A one-dimensional cluster A₄B with contact forces

The real line holds four bosons A of mass 1 and one particle B of mass 4. H = Σpᵢ²/2mᵢ + Σgᵢⱼδ(xᵢ − xⱼ) over ten pairs (ħ = 1), where g(AA) = −3 and g(AB) = −1. Is A₄B stable, and where is the bottom E of its spectrum?

Decimal bounds, including those on the margin of stability, are rounded outwards (lower ones down, upper ones up). Percentages come from the printed bounds.

A pair of reduced mass μ has the cusp exp(−κ|x|), with κ = −μg: κ(AA) = 3 × 1/2 = 3/2 and κ(AB) = 1 × 4/5 = 4/5. So A₂ is bound at −½ × 3/2 × 3 = −9/4 and AB is bound at −½ × 4/5 × 1 = −2/5.

Hall–Post: the internal kinetic energy is the sum of the pairs' relative ones with weights (mᵢ + mⱼ)/8, and each weight divides that pair's energy. That gives E ≥ −6 × (9/4)/(1/4) − 4 × (2/5)/(5/8) = −1414/25 = −56.5600.

Barta: E is at least the least Hψ/ψ of any positive ψ. The product ψ of the ten cusps cancels every δ, and decays in each gap at the rate a = Σκ of the pairs spanning it. With vᵢ = −∂ᵢ ln ψ/mᵢ, the three orderings up to reflection have
ordering | a | v | Hψ/ψ = −Σ½mv² | probability
AAAAB | 53/10, 38/5, 69/10, 16/5 | −53/10, −23/10, 7/10, 37/10, 4/5 | −2809/200 − 529/200 − 49/200 − 1369/200 − 32/25 = −1253/50 | 1007/1891
AAABA | 53/10, 38/5, 69/10, 53/10 | −53/10, −23/10, 7/10, 2/5, 53/10 | −2809/200 − 529/200 − 49/200 − 8/25 − 2809/200 = −313/10 | 608/1891
AABAA | 53/10, 38/5, 38/5, 53/10 | −53/10, −23/10, 0, 23/10, 53/10 | −2809/200 − 529/200 − 529/200 − 2809/200 = −1669/50 | 276/1891
The least value, in AABAA, proves E ≥ −1669/50 = −33.3800. The probabilities go as 1/Πa, halved for AABAA with no separate mirror image, and averaging gives E ≤ −8767/310 ≤ −28.2806.

The v need not be a gradient. Squaring ∂ᵢ + mᵢvᵢ proves E ≥ −max Σ½mv² whenever the separation speeds of two neighbours, before and after their exchange, add up to at least −2g: 6 for AA and 2 for AB. The optimum rounds to this, with v reversed and negated in mirror images.
ordering | v | Σ½mv²
AAAAB | −5.76, −2.76, 0.24, 3.24, 1.27 | 28.901
AAABA | −5.38, −2.38, 0.62, 0.63, 4.6 | 28.8704
AABAA | −4.99, −1.99, 0, 1.99, 4.99 | 28.8602
In AAABA, for instance, AA has 2 × 3 = 6, AB has 0.01 + 1.99 = 2 with AABAA and BA has 3.97 − 1.97 = 2 with AAAAB. Hence E ≥ −28.901.

For an upper bound, let the rate in a gap depend freely on the two groups that it separates: a = 5.3 for A–A₃B, 4.4 for B–A₄, 7.8 for A₂–A₂B and 7.5 for AB–A₃.
ordering | probability | v | Σ½mv² | contacts Σga
AAAAB | 0.4486 | −5.3, −2.5, 0.3, 3.1, 1.1 | 24.44 | −15.9 − 23.4 − 22.5 − 4.4 = −66.2
AAABA | 0.3724 | −5.3, −2.5, 0.3, 0.55, 5.3 | 31.87 | −15.9 − 23.4 − 7.5 − 5.3 = −52.1
AABAA | 0.1790 | −5.3, −2.5, 0, 2.5, 5.3 | 34.34 | −15.9 − 7.8 − 7.8 − 15.9 = −47.4
The unrounded entries give E ≤ −28.6058, and sums of 3, 8 and 24 such functions, with identical particles told apart and then symmetrized, give −28.6906, −28.7376 and −28.7574 (12 s).

Against E ≤ −28.7574, relative gaps are 97% for Hall–Post, 16% for Barta and 0.43% for the unrounded v, whose bound is −28.8798 (70 ms). Uncertified, the optimum's multipliers (and the trial state) give probability 0.376 (0.409) to AAAAB, 0.413 (0.395) to AAABA and 0.211 (0.196) to AABAA, while ⟨δ⟩ is 2.67 (2.66) for AA and 2.42 (2.40) for AB.

The same bound on the fragments gives thresholds of −45/2 for B + A₄, at least −12.5757 for A + A₃B, −47/5 for AB + A₃ and at least −6.0847 for A₂ + A₂B. So A₄B is stable, by at least 6.2574 and at most 6.3798, against B + A₄.